Thermal correlation of the spin-½ compass–Heisenberg model on the triangular lattice at T = 16

The infinite triangular lattice has a site at each integer (x,y). Sites that differ by (1,0) share a bond of type 1, that differ by (0,1) share a bond of type 2, and those that differ by (1,−1) share a bond of type 3. Each site has Pauli matrices X, Y, Z, and H is the sum of −2 XᵢXⱼ + YᵢYⱼ + ZᵢZⱼ over bonds of type 1, XᵢXⱼ − 2 YᵢYⱼ + ZᵢZⱼ over bonds of type 2 and XᵢXⱼ + YᵢYⱼ − 2 ZᵢZⱼ over bonds of type 3. Bound ⟨X₁X₂⟩, where spin 1 is on the site at (0,0) and spin 2 is on the site at (1,0), in any equilibrium state at temperature T = 16 that has all of H's symmetries.

Bounds are rounded outwards (lower ones down, upper ones up), unless marked "about". Gaps come from the printed numbers.

In equilibrium no local operator a can lower the free energy, which gives the energy–entropy balance ⟨a†[H,a]⟩/T ≥ ⟨a†a⟩ ln(⟨a†a⟩/⟨aa†⟩). The right side is convex, and so at least its tangent (1 + t)⟨a†a⟩ − c⟨aa†⟩ whenever c ≥ eᵗ.

Number the nearby sites 3 = (−1,0), 4 = (0,1), 5 = (0,−1), 6 = (1,−1), 7 = (−1,1), 8 = (2,0), 9 = (1,1), 10 = (2,−1). Then [H, X₁] = −2iZ₁Y₂ − 2iZ₁Y₃ + 2iY₁Z₂ + 2iY₁Z₃ + 4iZ₁Y₄ + 4iZ₁Y₅ + 2iY₁Z₄ + 2iY₁Z₅ − 2iZ₁Y₆ − 2iZ₁Y₇ − 4iY₁Z₆ − 4iY₁Z₇ and [H, Z₁] = 4iY₁X₂ + 4iY₁X₃ + 2iX₁Y₂ + 2iX₁Y₃ − 2iY₁X₄ − 2iY₁X₅ − 4iX₁Y₄ − 4iX₁Y₅ − 2iY₁X₆ − 2iY₁X₇ + 2iX₁Y₆ + 2iX₁Y₇, and so on. Symmetry, with complex conjugation, reduces the averages needed below to m₁ = ⟨X₁X₂⟩, m₂ = ⟨Z₁Z₂⟩, m₃ = ⟨Z₂Z₃⟩, m₄ = ⟨X₂X₅⟩, m₅ = ⟨Z₂Z₅⟩ and m₆ = ⟨X₂X₃⟩. Each inequality is scaled to whole numbers.

For a lower bound:
a = X₁X₂ − Y₁Y₂ has ⟨a†a⟩ = 2 + 2m₂, ⟨aa†⟩ = 2 + 2m₂ and ⟨a†[H,a]⟩ = 48m₁ − 36m₂ − 8m₃ + 16m₄ − 8m₅, and with t = 0, c = 1 gives 12m₁ − 9m₂ − 2m₃ + 4m₄ − 2m₅ ≥ 0.
a = −Y₁Y₂ + Z₁Z₂ has ⟨a†a⟩ = 2 + 2m₁, ⟨aa†⟩ = 2 + 2m₁ and ⟨a†[H,a]⟩ = 48m₁ − 72m₂ − 16m₄ + 16m₆, and with t = 0, c = 1 gives 6m₁ − 9m₂ − 2m₄ + 2m₆ ≥ 0.
a = −iY₂ + X₁Z₂ + iY₁ has ⟨a†a⟩ = 3 − 2m₁ − 4m₂, ⟨aa†⟩ = 3 + 2m₁ and ⟨a†[H,a]⟩ = −4 + 64m₁ − 48m₂ + 4m₃ + 4m₅ − 8m₆, and with t = 1/4, c = 9/7 gives −4 + 254m₁ + 56m₂ + 7m₃ + 7m₅ − 14m₆ ≥ 0.
Added with weights 2, 4, 1, these make −4 + 302m₁ + 2m₂ + 3m₃ + 3m₅ − 6m₆ ≥ 0. As no m exceeds 1 in size, m₁ ≥ −5/151, about −0.033.

For an upper bound:
a = −Y₁Y₂ − Z₁Z₂ has ⟨a†a⟩ = 2 − 2m₁, ⟨aa†⟩ = 2 − 2m₁ and ⟨a†[H,a]⟩ = 48m₁ − 40m₂ + 16m₄ − 16m₆, and with t = 0, c = 1 gives 6m₁ − 5m₂ + 2m₄ − 2m₆ ≥ 0.
a = −iY₂ − X₁Z₂ − iY₁ − Z₁X₂ has ⟨a†a⟩ = 4 + 4m₁, ⟨aa†⟩ = 4 − 4m₁ + 8m₂ and ⟨a†[H,a]⟩ = 24 + 104m₁ − 96m₂ − 16m₄ + 16m₆, and with t = 1, c = 11/4 gives 9 − 25m₁ + 32m₂ − 2m₄ + 2m₆ ≥ 0.
a = −iY₂ − X₁Z₂ + iY₁ + Z₁X₂ has ⟨a†a⟩ = 4 + 4m₁, ⟨aa†⟩ = 4 − 4m₁ − 8m₂ and ⟨a†[H,a]⟩ = 8 + 88m₁ − 96m₂ − 16m₄ + 16m₆, and with t = 1, c = 11/4 gives 7 − 27m₁ − 56m₂ − 2m₄ + 2m₆ ≥ 0.
Added with weights 13, 9, 4, these make 109 − 255m₁ − m₂ ≥ 0. As no m exceeds 1 in size, m₁ ≤ 22/51, about 0.431.

Imposing this for every a on k connected sites, at 12 equally spaced t up to ±0.6875, with stationarity and positive density matrices on k + 1 sites, is a semidefinite program. Gaps are relative to a 14-site cluster's uncertified 0.12.
k | shapes of k sites | unknown averages | m₁ ≥ | m₁ ≤ | gap | time
1 | 1 | 2 | −1.000 | 1.000 | 1667% | 0.05 s
2 | 1 | 6 | −0.004 | 0.427 | 359% | 0.08 s
3 | 3 | 102 | 0.055 | 0.255 | 167% | 3 s

At k = 3, the range is [−0.564, 0.533] without the balance inequalities, [0.052, 0.521] with only the negative t, [0.051, 0.255] with only the positive t, and [0.054, 0.272] with four t up to ±0.5625. Leaving out stationarity changes neither end by as much as 0.001. At other temperatures, with the t spaced to suit, it is [0.025, 0.039] at T = 64, [0.042, 0.094] at T = 32, [0.028, 0.517] at T = 8 and [−0.044, 0.533] at T = 4.